Bounds on ground-state correlations in the t–J model on a chain with triangles and four sites per cell at n = 3/4

Spin-½ electrons move on an infinite one-dimensional lattice with sites A, B, C and D in each cell, and the operators c are projected so that no site is doubly occupied. Each cell's bonds, with the far end's cell offset in brackets, are of four types:
  α: A–B
  β: B–C, B–D
  γ: C–D
  δ: C–D(1)
Coordination numbers are 1 for A, and 3 for B, C and D.

  H = Σ_bonds [−t T_ij + J(S_i·S_j − (1/4) n_i n_j)],

with T_ij = Σ_σ (c†_iσ c_jσ + h.c.), n_i = n_i↑ + n_i↓ and S_i the spin at i. Here t = −1 and J = 0.5. There are n = 3/4 electrons per site, or 3 per cell, and e is the ground-state energy per site. What can be proved about ⟨n(C0) n(D1)⟩ and ⟨n(A0)⟩ and about other local means, in any ground state averaged over the translations and point symmetries of H? Sites are named by position, so B1 is site B of cell 1.

Bounds and proved ranges are rounded outwards (lower ends down, upper ends up). Percentages and ratios come from the printed numbers.

Averaging also over spin rotations changes none of the means bounded here. The state's expectation values (moments) have the given density, and obey four more kinds of constraint. Minimizing and maximizing a mean over all symmetric moments that do so is a semidefinite program, whose dual certifies the range.

Positivity: ⟨O†O⟩ ≥ 0 for every O on one bond, and for all linear combinations of the following. Operators are taken from windows: those of radius 0 to 5, counted in bonds, around the site B0 hold 1, 4, 6, 10, 14 and 18 sites. The largest supplies c_i. That of radius 2 supplies S_i; n_i; c†_i c_j; c_i c_j; ñ_i c_j; S_i c_j; S_i S_j; S_i c_l. Here a pair i, j is a bond; l is two bonds from i; ñ_i = n_i − 2/3. Adjoints and all spin components are included. Positivity is also imposed for all O on the sites A0 B0 C0 D0 D1. These involve 833 moments and give e ≥ −0.7208.

Energy: a ground state lies below every trial state. Uncorrelated sites, filled at random, have energy −45/512. A Fermi sea with one fixed spin direction on each site (a net spin of 0.12 per site) gives e ≤ −0.5814. Matrix-product states of bond dimension 16, 40 and 100 give e ≤ −0.7019, −0.7035 and −0.7037. So the moments' energy is held below −0.7037.

Stationarity: ⟨[H, O]⟩ = 0 for every number-conserving O. A search among O of low degree gave 20 independent equations with no new moments, raising the bound to −0.7199. Examples follow. We write S_ij = ½ c†_i σ c_j + h.c. (σ being the Pauli matrices).
O = Σ_σ c†_iσ c_jσ − h.c., with i = C0, j = B0, gives after merging equivalent terms
  2⟨n(B0)⟩ − 2⟨n(C0)⟩ − ⟨T(A0,C0)⟩ + ⟨T(B0,C0)⟩ − ⟨T(C0,D0)⟩ + ⟨T(B0,D1)⟩ + 0.125⟨n(A0) T(B0,C0)⟩ + 0.5⟨n(B0) T(A0,C0)⟩ − 0.5⟨S(A0)·S(B0,C0)⟩ − 2⟨S(B0)·S(A0,C0)⟩ + 0.5⟨n(B0) T(C0,D0)⟩ − 0.5⟨n(C0) T(B0,D0)⟩ − 2⟨S(B0)·S(C0,D0)⟩ + 2⟨S(C0)·S(B0,D0)⟩ − 0.5⟨n(C0) T(B0,D1)⟩ − 0.125⟨n(D1) T(B0,C0)⟩ + 2⟨S(C0)·S(B0,D1)⟩ + 0.5⟨S(D1)·S(B0,C0)⟩ = 0.
Without stationarity, the moments found at the lowest and highest ⟨n(C0) n(D1)⟩ make it 0.23 and −0.30.
O = Σ_σ c†_iσ c_jσ − h.c., with i = B0, j = A0, gives after merging equivalent terms
  2⟨n(A0)⟩ − 2⟨n(B0)⟩ + 2⟨T(A0,C0)⟩ − ⟨n(B0) T(A0,C0)⟩ − 0.25⟨n(C0) T(A0,B0)⟩ + 4⟨S(B0)·S(A0,C0)⟩ + ⟨S(C0)·S(A0,B0)⟩ = 0.
From the best trial state's unrounded means these terms are about 1.754, −1.394, 0.425, −0.205, 0.089, −0.820 and 0.151, which cancel to three decimals.

Stability: the state is a ground state of H − μN for some chemical potential μ, so ⟨O†[H − μN, O]⟩ ≥ 0. This is imposed for linear combinations of one-site operators from the window of radius 2. Since μ is unknown, they have to conserve N. For Hermitian O it is the sum rule ⟨[O, [H, O]]⟩ ≥ 0:
  O = n(C0) gives −⟨T(B0,C0)⟩ − ⟨T(C0,D0)⟩ − ⟨T(C0,D1)⟩ ≥ 0;
  O = Sᶻ(C0) gives −0.25⟨T(B0,C0)⟩ − (1/3)⟨S(B0)·S(C0)⟩ − 0.25⟨T(C0,D0)⟩ − (1/3)⟨S(C0)·S(D0)⟩ − 0.25⟨T(C0,D1)⟩ − (1/3)⟨S(C0)·S(D1)⟩ ≥ 0.

The table has the proved ranges as constraints are added, and then as some are weakened again.
constraints | ⟨n(C0) n(D1)⟩ | ⟨n(A0)⟩ | seconds
single bonds and energy | 0.000 to 0.992 | 0.182 to 1.000 | <0.1
positivity and energy | 0.287 to 0.632 | 0.726 to 0.985 | 6
+ stationarity | 0.316 to 0.587 | 0.808 to 0.942 | 6
+ stability | 0.316 to 0.587 | 0.808 to 0.942 | 6
all four, with the mean-field ceiling −0.5814 | 0.135 to 0.853 | 0.580 to 0.990 | 5
no energy ceiling | 0.084 to 0.901 | 0.297 to 1.000 | 5
no energy ceiling and no stability | 0.084 to 0.906 | 0.262 to 1.000 | 5
For ⟨n(C0) n(D1)⟩, stationarity narrows the range by 21%. With no ceiling it is 3.0 times as wide. For ⟨n(A0)⟩, stationarity narrows the range by 48%. With no ceiling it is 5.2 times as wide.

With all constraints, the proved ranges are these, beside uncertified values.
mean | bonds apart | proved range | best trial state | mean field
⟨n(A0)⟩ | 0 | 0.808 to 0.942 | 0.877 | 1.000
⟨n(C0)⟩ | 0 | 0.633 to 0.766 | 0.713 | 0.637
⟨n(B0)⟩ | 0 | 0.636 to 0.794 | 0.697 | 0.726
⟨T(B0,C0)⟩ | 1 | −0.576 to −0.368 | −0.512 | −0.597
⟨T(C0,D1)⟩ | 1 | −0.600 to −0.158 | −0.322 | −0.311
⟨T(A0,B0)⟩ | 1 | −0.491 to −0.204 | −0.379 | 0.000
⟨T(C0,D0)⟩ | 1 | −0.615 to −0.311 | −0.478 | −0.640
⟨T(D0,D1)⟩ | 2 | −0.051 to 0.357 | 0.109 | −0.057
⟨S(A0)·S(B0)⟩ | 1 | −0.543 to −0.211 | −0.386 | −0.182
⟨S(C0)·S(D1)⟩ | 1 | −0.412 to −0.078 | −0.251 | 0.095
⟨S(C0)·S(D0)⟩ | 1 | −0.140 to 0.106 | 0.036 | 0.076
⟨S(B0)·S(C0)⟩ | 1 | −0.093 to 0.036 | −0.016 | 0.093
⟨n(C0) n(D1)⟩ | 1 | 0.316 to 0.587 | 0.489 | 0.381
⟨n(A0) n(B0)⟩ | 1 | 0.470 to 0.735 | 0.576 | 0.726
⟨n(B0) n(C0)⟩ | 1 | 0.392 to 0.491 | 0.424 | 0.374
⟨n(C0) n(D0)⟩ | 1 | 0.331 to 0.537 | 0.447 | 0.303

The sign of the spin correlation is antiferromagnetic for ⟨S(A0)·S(B0)⟩ and ⟨S(C0)·S(D1)⟩, and left open for ⟨S(C0)·S(D0)⟩ and ⟨S(B0)·S(C0)⟩. The ranges prove, for instance, ⟨n(A0)⟩ > ⟨n(C0)⟩, ⟨n(A0)⟩ > ⟨n(B0)⟩, ⟨S(C0)·S(D0)⟩ > ⟨S(A0)·S(B0)⟩ and ⟨S(B0)·S(C0)⟩ > ⟨S(A0)·S(B0)⟩. They exclude the mean-field value of 10 of these means. The energy itself is known to 2.6% of the 0.6158 gained over the uncorrelated sites: −0.7199 ≤ e ≤ −0.7037.